Effective mass along ∇x from the ground state's density, in an orthorhombic lattice with space group P222₁

In the infinite continuum, H = −∇² + (∇²√ρ)/√ρ has ground state √ρ, where

ρ = 1 + 0.3 C₁ + 0.15 C₂ + 0.6 C₃ + 0.4 C₄
C₁ = cos x
C₂ = cos y
C₃ = sin x cos z
C₄ = sin y sin z

The coordinates are the phases of the reciprocal basis vectors, in which ∇² = ∂x² + 1.5∂y² + 2∂z². For small k along ∇x the lowest band is φ|k|². Bound φ = m/m*, which is also a mean-field condensate's superfluid fraction at this density.

Bounds are rounded outwards (lower ones down, upper ones up). Percentages come from the printed numbers.

For periodic u, the state √ρ exp(iκ(x + u)) has energy κ²J, where J = ⟨ρ|∇(x + u)|²⟩ is a mean over the cell. The best u is exact to order κ², so φ = min J. Subdividing the cell proves 0.14 ≤ ρ ≤ 1.86, so φ ≥ 0.14. By Cauchy–Schwarz, any conserved current also gives a lower bound. A uniform one gives φ ≥ 1/⟨1/ρ⟩ ≥ 0.75, and straight streamlines (Leggett) the mean of each line's harmonic mean, φ ≥ 0.84. At fixed x, ρ averages to 1 + 0.3 cos x, so the best u(x) gives the harmonic mean of that, φ ≤ 0.954.

Any u has a residual r = ∇·ρ∇(x + u), and correcting it would lower J by exactly ⟨r (−∇·ρ∇)⁻¹ r⟩. Replacing ρ there by its extremes puts the minimum between J − R/0.14 and J − R/1.86, where R = ⟨r (−∇²)⁻¹ r⟩. These ten waves are needed, with −∇²f = tf:

wave | t | mean square
f₁ = sin x | 1 | 1/2
f₂ = cos x cos z | 3 | 1/4
f₃ = cos z | 2 | 1/2
f₄ = sin x cos y | 2.5 | 1/4
f₅ = sin 2x | 4 | 1/2
f₆ = cos x cos y cos z | 4.5 | 1/8
f₇ = sin x sin y sin z | 4.5 | 1/8
f₈ = cos 2x cos z | 6 | 1/4
f₉ = cos x sin y sin 2z | 10.5 | 1/8
f₁₀ = sin 2x cos 2z | 12 | 1/4

∇x·∇C₁ = −f₁, ∇x·∇C₂ = 0, ∇x·∇C₃ = f₂ and ∇x·∇C₄ = 0. So u = 0 has r = −0.3 f₁ + 0.6 f₂ and R = 0.3²×(1/2)/1 + 0.6²×(1/4)/3 ≈ 0.07500, giving 0.464 ≤ φ ≤ 0.960, which gains nothing from below. Next vary u in f₁ and f₂.

−∇·(C₁∇f₁) = f₅
−∇·(C₂∇f₁) = f₄
−∇·(C₃∇f₁) = −f₈
−∇·(C₄∇f₁) = f₇
−∇·(C₁∇f₂) = f₃ + 2 f₈
−∇·(C₂∇f₂) = 3 f₆
−∇·(C₃∇f₂) = (1/2) f₅ + (3/2) f₁₀
−∇·(C₄∇f₂) = (5/2) f₉

With coefficients c₁ and c₂, J = 1 + 0.3 c₁ − 0.3 c₂ + 0.5 c₁² + 0.75 c₂². Near its minimum, u = −0.3 f₁ + 0.2 f₂ has J ≈ 0.9250 and
r = −0.06 f₃ + 0.045 f₄ + 0.03 f₅ − 0.09 f₆ + 0.12 f₇ − 0.3 f₈ − 0.2 f₉ − 0.18 f₁₀.
Then R ≈ 0.00674 (its largest parts being 56% from f₈, 13% from f₃ and 10% from f₁₀), so 0.876 ≤ φ ≤ 0.922. The best u has the symmetry of ∇x·∇ρ, and all such waves up to a cutoff give:

symmetrized waves in u | J ≤ | φ ≥ | φ ≤ | width/(1 − φ) | time
4 with t ≤ 3 | 0.924 | 0.881 | 0.921 | 48% | 1 ms
9 with t ≤ 5.5 | 0.924 | 0.885 | 0.921 | 43% | 0.9 ms
20 with t ≤ 10 | 0.919 | 0.905 | 0.918 | 15% | 1 ms
45 with t ≤ 17.5 | 0.9165 | 0.9148 | 0.9164 | 1.9% | 6 ms
101 with t ≤ 30 | 0.91620 | 0.91586 | 0.91617 | 0.37% | 3 ms
225 with t ≤ 51 | 0.916132 | 0.916084 | 0.916129 | 0.054% | 19 ms
497 with t ≤ 87.5 | 0.9161216 | 0.9161178 | 0.9161214 | 0.0043% | 35 ms

So 1.0915583 ≤ m*/m ≤ 1.0915627. Second order in ρ − 1 gives 1 − 0.07500, which is provably too high, by about 11% of 1 − φ. Along ∇y, φ lies in [0.9679, 0.9680], so that direction is lighter. Along ∇z, φ lies in [0.9054, 0.9055], so that direction is heavier.

Changing the modulation gives:

ρ | second order | certified φ
1 + 0.15 C₁ + 0.075 C₂ + 0.3 C₃ + 0.2 C₄ | 0.9813 | [0.9808, 0.9809]
1 + 0.15 C₂ + 0.6 C₃ + 0.4 C₄ | 0.9700 | [0.9677, 0.9678]
1 + 0.3 C₁ + 0.6 C₃ + 0.4 C₄ | 0.9250 | [0.9170, 0.9171]
1 + 0.3 C₁ + 0.15 C₂ + 0.4 C₄ | 0.9550 | [0.9531, 0.9532]
1 + 0.3 C₁ + 0.15 C₂ + 0.6 C₃ | 0.9250 | [0.9178, 0.9179]